A two-dimensional donor in a magnetic field, with a flux line: moment bounds

In effective atomic units H = ½(p + A)² − 1/r in the continuum plane, with A_φ = 5r + 0.25/r and no spin. Enclose E, the lowest level that goes as e^(imφ) with m = 0 and vanishes at the origin.

Bounds are rounded outwards (lower ones down, upper ones up). Gaps and percentages come from the printed numbers.

The radial potential is 0.03125/r² − 1/r + 1.25 + 12.5r². Without the charge, the lowest radial function is g = r^(1/4) exp(−2.5r²), at 7.5. Write E = 7.5 − b. Then b > 0, and dropping the r² term gives b ≤ 257/36.

The true radial function ψ is positive, so μⱼ = ∫rʲgψ dr are moments of a positive measure. Testing the equation against rʲg gives (b + 5j)μⱼ₊₁ = μⱼ + ½j(j + 1/2)μⱼ₋₁. From μ₀ = 1,
  μ₁ = 1/b
  μ₂ = (μ₁ + (3/4)μ₀)/(b + 5) = (4 + 3b)/[4b(5 + b)]
  μ₃ = (μ₂ + (5/2)μ₁)/(b + 10) = (54 + 13b)/[4b(5 + b)(10 + b)]
  μ₄ = (μ₃ + (21/4)μ₂)/(b + 15) = (1056 + 766b + 63b²)/[16b(5 + b)(10 + b)(15 + b)]
  μ₅ = (μ₄ + 9μ₃)/(b + 20) = (30216 + 9730b + 531b²)/[16b(5 + b)(10 + b)(15 + b)(20 + b)]
  μ₆ = (μ₅ + (55/4)μ₄)/(b + 25) = (1282464 + 939600b + 113554b² + 3465b³)/[64b(5 + b)(10 + b)(15 + b)(20 + b)(25 + b)]

So every Hankel determinant of the moments is positive. Each is cleared of positive factors here, and solved within the interval left so far.
  μ₀μ₂ − μ₁²: −20 + 3b² > 0, so b ≥ 2.5819.
  μ₁μ₃ − μ₂²: 920 + 220b − 62b² − 9b³ > 0, so b ≤ 4.3050.
  3×3, from μ₀ to μ₄: 72000 − 220000b − 137600b² + 1800b³ + 11520b⁴ + 1858b⁵ + 81b⁶ > 0, so b ≥ 3.2385.
  3×3, from μ₁ to μ₅: 794448000 + 552624000b + 74088800b² − 29284400b³ − 11223480b⁴ − 1494948b⁵ − 88172b⁶ − 1917b⁷ > 0, so b ≤ 3.4178.

To illustrate, take b a little off the final result. At b = 3.33, μ₁ to μ₆ are 0.300300, 0.126086, 0.0657792, 0.0397018, 0.0270774 and 0.0202251, and the matrix from μ₀ has pivots 1.00, 0.0359, 0.00210 and −2.9e-4. At b = 3.38, μ₁ to μ₇ are 0.295858, 0.124804, 0.0646076, 0.0391637, 0.0265454, 0.0199100 and 0.0161038, and the matrix from μ₁ has pivots 0.296, 0.0120, 5.78e-4 and −7.6e-4. So both are excluded.

Exact root isolation continues this, with abs(b) taken at the last upper bound:
last moment | degree in b | b ≥ | b ≤ | gap/abs(b) | seconds
μ₂ | 2 | 2.5 | 7.2 | 1.4 | <0.001
μ₃ | 3 | 2.5 | 4.4 | 0.57 | 0.001
μ₄ | 6 | 3.2 | 4.4 | 0.36 | 0.002
μ₅ | 7 | 3.23 | 3.42 | 0.057 | 0.003
μ₆ | 12 | 3.340 | 3.418 | 0.023 | 0.005
μ₇ | 14 | 3.340 | 3.359 | 0.0057 | 0.007
μ₈ | 20 | 3.3518 | 3.3583 | 0.0019 | 0.01
μ₉ | 22 | 3.3518 | 3.3534 | 4.8e-4 | 0.02
μ₁₀ | 30 | 3.35283 | 3.35336 | 1.6e-4 | 0.03
μ₁₁ | 33 | 3.35283 | 3.35297 | 4.2e-5 | 0.05
μ₁₂ | 42 | 3.352921 | 3.352965 | 1.3e-5 | 0.09
μ₁₃ | 45 | 3.352921 | 3.352933 | 3.6e-6 | 0.1
μ₁₄ | 56 | 3.3529291 | 3.3529326 | 1.0e-6 | 0.2
So 4.1470674 ≤ E ≤ 4.1470709. First-order theory gives b ≈ √5·Γ(3/4)/Γ(5/4) ≈ 3.023, which understates the binding by 9.8%.